Does a sum of classical squares stay positive?

(a) On the line, with [x, p] = i, let H be the Weyl-ordered operator with the symbol h = (x²/2 + p²)² + (1/4)(x² − 1)². Prove or refute the claim H ≥ 0, and enclose E₀, the infimum of ⟨H⟩.
(b) As in (a), with h = (2x² + p²)² + (1/4)(x² − 1)².
(c) As in (a), with h = (4x² + p²)² + (1/4)(x² − 1)².

Bounds are rounded outwards (lower ones down, upper ones up). Gaps and percentages come from the rounded numbers as printed.

(a) Expanded, h = x⁴/2 + x²p² + p⁴ − x²/2 + 1/4. Weyl ordering turns x²p² into px²p − 1/2. So H = p⁴ + px²p + (1/2)x⁴ − (1/2)x² − 1/4.

H is real, so take ψ real. Products are reduced by parts: ∫fψψ′ = −½∫f′ψ², ∫fψ′ψ″ = −½∫f′ψ′² and ∫fψψ″ = ∫(½f″ψ² − fψ′²).

The squares
  ‖ψ″ − (1/2)x²ψ + (3/4)ψ‖² = ⟨p⁴ + px²p − (3/2)p² + (1/4)x⁴ − (3/4)x² − 7/16⟩
  (1/4)‖x²ψ − (5/6)ψ‖² = ⟨(1/4)x⁴ − (5/12)x² + 25/144⟩
  (3/2)‖ψ′ + (2/3)xψ‖² = ⟨(3/2)p² + (2/3)x² − 1⟩
add up to ⟨H − 73/72⟩, so E₀ ≥ 73/72 > 1.013.

The state e^(−3x²/8) has ⟨p⁴⟩ = 27/64, ⟨px²p⟩ = 3/4, ⟨x⁴⟩ = 4/3 and ⟨x²⟩ = 2/3, so E₀ ≤ 27/64 + 3/4 + 2/3 − 1/3 − 1/4 = 241/192 < 1.256.

So 1.013 ≤ E₀ ≤ 1.256, a gap of 19% of |E₀|. Numerically (uncertified) E₀ ≈ 1.2466. On the same scale the lower bound misses it by 19%, and the upper by 0.75%. The claim holds here. It can fail: the symbol x²p² gives px²p − 1/2, whose infimum is −1/4.

(b) Expanded, h = 17x⁴/4 + 4x²p² + p⁴ − x²/2 + 1/4. So H = p⁴ + 4px²p + (17/4)x⁴ − (1/2)x² − 7/4.

The squares
  ‖ψ″ − 2x²ψ + (7/5)ψ‖² = ⟨p⁴ + 4px²p − (14/5)p² + 4x⁴ − (28/5)x² − 51/25⟩
  (1/4)‖x²ψ − (2/5)ψ‖² = ⟨(1/4)x⁴ − (1/5)x² + 1/25⟩
  (14/5)‖ψ′ + (19/14)xψ‖² = ⟨(14/5)p² + (361/70)x² − 19/5⟩
  (1/7)‖xψ‖² = ⟨(1/7)x²⟩
add up to ⟨H − 81/20⟩, so E₀ ≥ 81/20 = 4.05.

The state e^(−7x²/10) has ⟨p⁴⟩ = 147/100, ⟨px²p⟩ = 3/4, ⟨x⁴⟩ = 75/196 and ⟨x²⟩ = 5/14, so E₀ ≤ 147/100 + 3 + 1275/784 − 5/28 − 7/4 = 81687/19600 < 4.1678.

So 4.0500 ≤ E₀ ≤ 4.1678, a gap of 2.8% of |E₀|. Numerically (uncertified) E₀ ≈ 4.16682. On the same scale the lower bound misses it by 2.8%, and the upper by 0.024%. The claim holds here.

(c) Expanded, h = 65x⁴/4 + 8x²p² + p⁴ − x²/2 + 1/4. So H = p⁴ + 8px²p + (65/4)x⁴ − (1/2)x² − 15/4.

The squares
  ‖ψ″ − 4x²ψ + 2ψ‖² = ⟨p⁴ + 8px²p − 4p² + 16x⁴ − 16x² − 4⟩
  (1/4)‖x²ψ‖² = ⟨(1/4)x⁴⟩
  4‖ψ′ + (39/20)xψ‖² = ⟨4p² + (1521/100)x² − 39/5⟩
  (29/100)‖xψ‖² = ⟨(29/100)x²⟩
add up to ⟨H − 161/20⟩, so E₀ ≥ 161/20 = 8.05.

The state e^(−x²) has ⟨p⁴⟩ = 3, ⟨px²p⟩ = 3/4, ⟨x⁴⟩ = 3/16 and ⟨x²⟩ = 1/4, so E₀ ≤ 3 + 6 + 195/64 − 1/8 − 15/4 = 523/64 < 8.1719.

So 8.0500 ≤ E₀ ≤ 8.1719, a gap of 1.5% of |E₀|. Numerically (uncertified) E₀ ≈ 8.17184. On the same scale the lower bound misses it by 1.5%, and the upper by under 0.001%. The claim holds here.